Second-order bounds on the quadrupole moment Θ_xx of H₂AlF

H₂AlF is planar (yz), with Al–F in that order along the twofold axis z. It has Al–H = 1.58 Å, Al–F = 1.67 Å and ∠HAlF = 117°. Ĥ is the Coulomb Hamiltonian of 10 electrons (14 more are frozen) in 9 orbitals: 6a₁² 2b₂² 2b₁² 7a₁² 3b₂² of Hartree–Fock (RHF) in cc-pVDZ, and the 4 virtual combinations closest to the STO-3G space. Its rounded integrals define a finite-basis problem, not the continuum one. Energies are in Eh, with totals counted from E(RHF) = −342.578 Eh. The Fock levels are 6a₁ −0.668 (78% on F), 2b₂ −0.615 (93% on F), 2b₁ −0.609 (96% on F), 7a₁ −0.530 (52% on H), 3b₂ −0.444 (71% on H), 3b₁ 0.194 (96% on Al), 8a₁ 0.318 (58% on Al), 9a₁ 0.477 (80% on Al) and 4b₂ 0.557 (68% on Al). Percentages are uncertified weights of orbitals on sets of like atoms and, below, of vectors in excitations i → a of the RHF determinant (only the largest are listed).

ψ is the lowest of 1408 ¹A₁ states (in C₂v), and A is the quadrupole moment Θ_xx, ½Σq(3x² − r²) over all charges q, about the centre of nuclear charge (in ea₀²). Operators are projected on these states. Enclose ⟨A⟩ in ψ with a width quadratic in the error of the trial states φ: configuration interaction with at most a given number of unpaired electrons, the seniority. A sharp floor under the second level may be used. Bounds are rounded outwards. Widths are taken from the printed bounds; other table entries, intermediate steps and diagnostics use unrounded values.

As exceptions, shares of the width and ratios quoted in the text come from the printed numbers. The bound s on the sine of φ's angle to ψ is rounded up.

The one-electron matrix of A has the rounded eigenvalues −1.91, −0.49, 1.13, 1.48, 2.23, 2.48, 2.86, 7.04, 7.27, and the nuclei and frozen electrons add −26.07. Filling the unrounded ones from either end with 5 pairs gives A₋ = −21.2 ≤ A ≤ A₊ = 17.8. The second ¹A₁ level (83% 2b₁ → 3b₁), rounded down, is β = 0.432. A verified Cholesky factorization of Ĥ − β plus a rank-one term proves that only ψ lies below it (this step needs the whole matrix, and is not timed below). Let E and a be the means in φ, r = (Ĥ − E)φ, σ = ‖r‖ and f = (A − a)φ. By Temple and Eckart, the sine of φ's angle to ψ is at most s = σ/√(σ² + (β − E)²).

For x ⊥ φ, subtracting [Ĥ, |x⟩⟨φ| − |φ⟩⟨x|] from A leaves ⟨A⟩ unchanged since ψ is an eigenstate (the hypervirial theorem). In φ, the mean becomes a′ = a − 2⟨r, x⟩ and the spread ρ = ‖f − Kx‖, where K is Ĥ − E projected off φ. Splitting ψ along and across φ then puts ⟨A⟩ between a′ ∓ 2sρ + s²(A∓ − a′ ∓ 2σ‖x‖), and solving Kx ≈ f removes the term linear in s.

Seniority 4 has E = −0.0353 and σ = 0.02871, so s = 0.02871/√(0.02871² + 0.4673²) ≈ 0.0614. It has a = 5.125, ‖f‖ = 5.443 and ⟨r, f⟩ = −0.00136. On f, K has mean 0.69067 and root mean square 0.70126, so the best multiple is x = (0.69067/0.70126²) f = 1.40 f, with ρ = 5.443×√(1 − (0.69067/0.70126)²) ≈ 0.942. With x minimizing ρ among m vectors f, Kf, …:
m | ms | ρ | ‖x‖ | a′ | 2sρ | lower | upper
0 | – | 5.44 | 0 | 5.125 | 0.668 | 4.3 | 5.9
1 | 4 | 0.942 | 7.64 | 5.129 | 0.116 | 4.91 | 5.30
2 | 7 | 0.625 | 7.87 | 5.122 | 0.0766 | 4.94 | 5.25
4 | 11 | 0.294 | 8.09 | 5.121 | 0.0361 | 4.98 | 5.21
8 | 16 | 0.0623 | 8.19 | 5.122 | 0.00765 | 5.01 | 5.18
16 | 24 | 0.00337 | 8.20 | 5.122 | 0.000413 | 5.02 | 5.18
32 | 38 | 2.51×10⁻⁶ | 8.20 | 5.122 | 3.08×10⁻⁷ | 5.02 | 5.18

At m = 8 the bounds are 5.122 − 0.00765 − 0.00376×(26.32 + 0.47) and 5.122 + 0.00765 + 0.00376×(12.68 + 0.47). The two terms in ρ are then 9.0% of the width, against 84% at m = 0. The last x is 45% 7a₁ → 8a₁, 32% 3b₂ → 4b₂ and 8.4% 6a₁ → 8a₁, and its largest contributions to a′ − a are 0.0024 (6a₁ 2b₂ 2b₁ → 3b₁ 8a₁ 4b₂), −0.0022 (2b₂ 2b₁ 7a₁ → 3b₁ 8a₁ 4b₂) and −0.0017 (6a₁ 2b₁ 3b₂ → 3b₁ 8a₁ 4b₂).

Diagonalization gives 5.121, from which these errors are counted. Each row uses the first m within 15% of its best width, and the last column divides its width by 0.301, the distance from RHF's 5.422 to the uncertified true 5.121 (A₋ or A₊ marks a bound no better than that):
φ | dimension | σ | s | error of a | of the last a′ | width at m = 0 | m used | lower | upper | relative width
RHF | 1 | 0.217 | 0.449 | 0.30 | 0.038 | 20 | 4 | −2 | 9 | 37
seniority 0 | 126 | 0.187 | 0.389 | 0.27 | 0.019 | 16 | 4 | 0.3 | 7.9 | 25
seniority 2 | 476 | 0.168 | 0.352 | 0.14 | 0.025 | 14 | 4 | 1.2 | 7.4 | 21
seniority 4 | 1036 | 0.0287 | 0.0614 | 0.0042 | 0.00052 | 1.6 | 8 | 5.01 | 5.18 | 0.56
seniority 6 | 1366 | 0.00955 | 0.0205 | 0.00074 | 6.0×10⁻⁵ | 0.47 | 16 | 5.110 | 5.127 | 0.056

From seniority 0 to seniority 6, s falls 19-fold, the plain width 34-fold and the corrected one 450-fold. The RHF value, 5.4219, is first excluded by seniority 4, and seniority 6 proves that correlation in this space lowers ⟨A⟩ by 0.294 to 0.312 ea₀². ⟨A⟩ is positive, as seniority 0 is the first to prove. Of the uncertified shift, −0.301, changes of occupation (chiefly 7a₁ −0.019, 3b₂ −0.024, 8a₁ +0.028, 9a₁ +0.009 and 4b₂ +0.014) supply −0.112. The other −0.189 is off-diagonal, A_pq times the density matrix, with its largest terms from 7a₁–8a₁ (2×2.58×(−0.0140) ≈ −0.072), 6a₁–8a₁ (2×1.38×(−0.0227) ≈ −0.063) and 2b₁–3b₁ (2×0.831×(−0.0322) ≈ −0.054).

Changing Al–F from 1.67 Å, with new orbitals, seniority 6 gives:
Al–F | RHF | range | s | m | ρ | a′ | lower | upper
1.50 Å | 5.35 | [−20.1, 17.6] | 0.019 | 16 | 0.0014 | 5.069 | 5.061 | 5.074
2.00 Å | 5.7 | [−23.6, 18.2] | 0.023 | 16 | 0.0041 | 5.331 | 5.316 | 5.338
2.30 Å | 6.05 | [−25.9, 18.5] | 0.026 | 16 | 0.0069 | 5.594 | 5.573 | 5.604
2.70 Å | 6.67 | [−29.4, 19.9] | 0.025 | 16 | 0.014 | 6.023 | 6.000 | 6.033

So ⟨A⟩ rises at each step from 1.50 Å to 2.70 Å.